Bounds from concavity in the Hubbard model on a chain with triangles, four-rings and three sites per cell at n = 1

Spin-½ electrons move on an infinite one-dimensional lattice with sites A, B and C in each cell. Each cell's bonds, with the far end's cell offset in brackets, are of four types:
  α: A–B
  β: A–C, B–C
  γ: A–B(1)
  δ: C–C(1)
Coordination numbers are 3 for A and B, and 4 for C.

  H = −Σ_bonds t T_ij + Σ_sites U d_i,

with T_ij = Σ_σ (c†_iσ c_jσ + h.c.), n_i = n_i↑ + n_i↓ and d_i = n_i↑ n_i↓. Here t = 1 and U = 8. There is n = 1 electron per site, and e is the ground-state energy per site. What do energy bounds at other values of U prove about w = ⟨∂H/∂U⟩ per site, in any ground state at U = 8?

Bounds on e and w are rounded outwards (lower ones down, upper ones up). Gaps come from the printed numbers.

Here w = (2/3)⟨d_i on A and B⟩ + (1/3)⟨d_i on C⟩, averaged over equivalent terms. The ground state at U = 8 is a trial state at any other U, so e(U) ≤ e(8) + (U − 8)w. A lower bound at a larger U therefore limits w from below, and one at a smaller U from above.

Lower bounds come from Anderson's argument. In a symmetry-averaged state equivalent terms have equal means, so one cell of H − μ Σ n_i has the same mean as any cluster operator h with the same total coefficient for each type of term. That mean is at least the lowest level of h over all particle numbers, or the sum of these if several clusters share h. The equivalent sites are A ~ B. The coefficients are optimized on the sites A0 B0 C0 B1 (I) and A0 C0 B1 C1 (II), and then on C0 A1 B1 C1 A2 B2 C2 C3, there with T_ij and S_i·S_j allowed on further pairs (S_i the spin at i), in 7 s a point. Sites are named by position, so B1 is site B of cell 1. Upper bounds are from matrix-product states of bond dimension up to 56. The gap between the two is given relative to the energy that the upper bound gains over uncorrelated sites, filled at random so as to minimize just the on-site terms. These have energy 0.

At U = 8, with sites numbered from 1 as listed, the coefficients on four sites, at μ = 3.95, round to
  h on I = −T_12 − 0.78 T_13 − 0.33 T_23 − 0.88 T_14 + 11.51 d_1 + 2.78 d_2 + 1.72 d_4 − 0.05 d_3 − 5.79 n_1 − 1.52 n_2 − 0.68 n_4 − 0.08 n_3.
  h on II = −0.89(T_12 + T_34)/2 − 0.12 T_13 − T_24 − 0.01(d_1 + d_3)/2 + 8.05(d_2 + d_4)/2 + 0.09(n_1 + n_3)/2 − 3.87(n_2 + n_4)/2.
With 0, 1, 2, … electrons the lowest levels are about 0.00, −6.26, −8.40, −9.108, −9.110, −9.101, −8.13, −6.34, −0.18 on I; 0.00, −3.00, −4.897, −4.888, −4.903, −4.80, −4.72, −2.68, 0.48 on II. The proved minima give e ≥ [−9.1101 − 4.9035 + 3.95 × 3]/3 ≥ −0.722. A separate certificate, not shown, has less rounded coefficients, and its own minima over all particle numbers give −0.720.

At U = 16, the coefficients on four sites, at μ = 7.85, round to
  h on I = −T_12 − 0.93 T_13 − 0.29 T_23 − 0.97 T_14 + 24.95 d_1 + 4.52 d_2 + 2.6 d_4 − 0.07 d_3 − 12.37 n_1 − 2.19 n_2 − 1.18 n_4 − 0.01 n_3.
  h on II = −0.78(T_12 + T_34)/2 − 0.03 T_13 − T_24 − 0.07(d_1 + d_3)/2 + 16.07(d_2 + d_4)/2 + 0.04(n_1 + n_3)/2 − 7.84(n_2 + n_4)/2.
The levels are about 0.00, −12.62, −15.13, −16.331, −16.337, −16.339, −14.86, −12.32, 0.50 on I; 0.00, −4.95, −8.390, −8.383, −8.394, −8.376, −8.376, −4.74, 0.40 on II. The proved minima give e ≥ [−16.3388 − 8.3945 + 7.85 × 3]/3 ≥ −0.395. A separate certificate with less rounded coefficients gives −0.392.

The table's other lower bounds, including all those on 8 sites, come from separate certificates that are not shown. Unless stated otherwise, what follows uses the better lower bound in each row.
U | lower bound, 4 sites | lower bound, 8 sites | upper bound | gap
0 | −1.808 | −1.610 | – | –
2 | −1.393 | −1.169 | – | –
4 | −1.097 | −0.837 | −0.729 | 15%
6 | −0.880 | −0.616 | – | –
8 | −0.720 | −0.477 | −0.419 | 14%
12 | −0.513 | −0.323 | – | –
16 | −0.392 | −0.242 | −0.223 | 8.5%
24 | −0.263 | −0.161 | – | –
32 | −0.197 | −0.121 | – | –

The chords from U = 8 are:
  to 0: w ≤ (−0.419 + 1.610)/8 ≤ 0.149
  to 2: w ≤ (−0.419 + 1.169)/6 ≤ 0.125
  to 4: w ≤ (−0.419 + 0.837)/4 ≤ 0.105
  to 6: w ≤ (−0.419 + 0.616)/2 ≤ 0.099
  to 12: w ≥ (−0.323 + 0.419)/4 ≥ 0.024
  to 16: w ≥ (−0.242 + 0.419)/8 ≥ 0.022
  to 24: w ≥ (−0.161 + 0.419)/16 ≥ 0.016
  to 32: w ≥ (−0.121 + 0.419)/24 ≥ 0.012
So 0.024 ≤ w ≤ 0.099, from U = 12 and 6. The trial state has 0.045 (uncertified). With four sites the range is 0.009 to 0.163.

At U = 4 the best chords go to 8 and 2: w ≥ (−0.477 + 0.729)/4 ≥ 0.063 and w ≤ (−0.729 + 1.169)/2 ≤ 0.220, against 0.132 in the trial state.
At U = 16 the best chords go to 24 and 12: w ≥ (−0.161 + 0.223)/8 ≥ 0.007 and w ≤ (−0.223 + 0.323)/4 ≤ 0.025, against 0.013 in the trial state.
Thus w falls by at least 0.038 from U = 4 to 16. Concavity also fills in the table: e(10) is at least the average of −0.477 and −0.323, so at least −0.400, and at most −0.419 + 2 × (0.099) ≤ −0.221.